Local energies for the five-state quantum Potts model on a tetrahedron

The bonds ⟨ij⟩ are 1–2, 1–3, 1–4, 2–3, 2–4, 3–4. Each site has one of five colours. A bond with equal colours has energy J, and each change of one site's colour has amplitude −h. Enclose the lowest eigenvalue E₀ for
  (a) J = −1; h = 2
  (b) J = −2; h = 1

Bounds are rounded outwards (lower ones down, upper ones up). Percentages come from the rounded numbers as printed.

(a) No off-diagonal element is positive, so by Perron–Frobenius some ground state is nonnegative and has every symmetry. Up to the site permutations (1 2 3 4) and (1 2), and renaming the colours, the amplitudes (with their weights) are ψ₁ on AAAA (5), ψ₂ on AAAB (80), ψ₃ on AABB (60), ψ₄ on AABC (360), ψ₅ on ABCD (120). The weight w counts the configurations that share an amplitude. H is symmetric for the squared norm Σ wψ², and ⟨H⟩ = Σ wψ(Hψ)/Σ wψ². On the amplitudes, H acts as
  (Hψ)₁ = −6ψ₁ − 32ψ₂
  (Hψ)₂ = −2ψ₁ − 9ψ₂ − 6ψ₃ − 18ψ₄
  (Hψ)₃ = −8ψ₂ − 2ψ₃ − 24ψ₄
  (Hψ)₄ = −4ψ₂ − 4ψ₃ − 17ψ₄ − 8ψ₅
  (Hψ)₅ = −24ψ₄ − 8ψ₅
The row sums are −38, −35, −34, −33, −32, so E₀ ≥ −38 (Gershgorin).

For any positive ψ, the lowest level is a weighted average of the entry-by-entry ratios Hψ/ψ, as the overlap of ψ with that nonnegative ground state shows. So the least ratio is a lower bound (Barta), while ⟨H⟩ is an upper bound. ψ = (6, 5, 5, 4, 4) gives Hψ = (−196, −159, −146, −140, −128), with ratios of about −32.67, −31.8, −29.2, −35, −32. The least gives E₀ ≥ −35, and ⟨H⟩ = (−5880 − 63600 − 43800 − 201600 − 61440)/(180 + 2000 + 1500 + 5760 + 1920) = −2352/71 ≤ −33.1267.

ψ = (20, 17, 16, 15, 14) gives Hψ = (−664, −559, −528, −499, −472), with ratios of about −33.2, −32.88, −33, −33.27, −33.71. The least gives E₀ ≥ −236/7 ≥ −33.7143, and ⟨H⟩ = (−66400 − 760240 − 506880 − 2694600 − 792960)/(2000 + 23120 + 15360 + 81000 + 23520) ≤ −33.2488.

ψ = (82, 70, 67, 63, 60) gives Hψ = (−2732, −2330, −2206, −2099, −1992), with ratios of about −33.32, −33.29, −32.93, −33.32, −33.2. The least gives E₀ ≥ −2099/63 ≥ −33.3175, and ⟨H⟩ = (−1120120 − 13048000 − 8868120 − 47605320 − 14342400)/(33620 + 392000 + 269340 + 1428840 + 432000) ≤ −33.2514.

Hence −33.3175 ≤ E₀ ≤ −33.2514, a gap of 0.24% of the trial energy's depth below the best unsymmetrized configuration (at −6). Numerically (uncertified) E₀ ≈ −33.2518, so the lower bound has over 99% of the slack.

(b) Now
  (Hψ)₁ = −12ψ₁ − 16ψ₂
  (Hψ)₂ = −ψ₁ − 9ψ₂ − 3ψ₃ − 9ψ₄
  (Hψ)₃ = −4ψ₂ − 4ψ₃ − 12ψ₄
  (Hψ)₄ = −2ψ₂ − 2ψ₃ − 10ψ₄ − 4ψ₅
  (Hψ)₅ = −12ψ₄ − 4ψ₅
The row sums are −28, −22, −20, −18, −16, so E₀ ≥ −28.

ψ = (6, 3, 3, 2, 2) gives Hψ = (−120, −60, −48, −40, −32), with ratios −20, −20, −16, −20, −16. The least gives E₀ ≥ −20, and ⟨H⟩ = (−3600 − 14400 − 8640 − 28800 − 7680)/(180 + 720 + 540 + 1440 + 480) = −263/14 ≤ −18.7857.

ψ = (18, 8, 6, 5, 4) gives Hψ = (−344, −153, −116, −94, −76), with ratios of about −19.11, −19.125, −19.33, −18.8, −19. The least gives E₀ ≥ −58/3 ≥ −19.3334, and ⟨H⟩ = (−30960 − 97920 − 41760 − 169200 − 36480)/(1620 + 5120 + 2160 + 9000 + 1920) ≤ −18.9868.

ψ = (76, 33, 25, 20, 16) gives Hψ = (−1440, −628, −472, −380, −304), with ratios of about −18.95, −19.03, −18.88, −19, −19. The least gives E₀ ≥ −628/33 ≥ −19.0304, and ⟨H⟩ = (−547200 − 1657920 − 708000 − 2736000 − 583680)/(28880 + 87120 + 37500 + 144000 + 30720) ≤ −18.9897.

Hence −19.0304 ≤ E₀ ≤ −18.9897, a gap of 0.58% of the trial energy's depth below the best unsymmetrized configuration (at −12). Numerically E₀ ≈ −18.9898, so the lower bound has over 99% of the slack.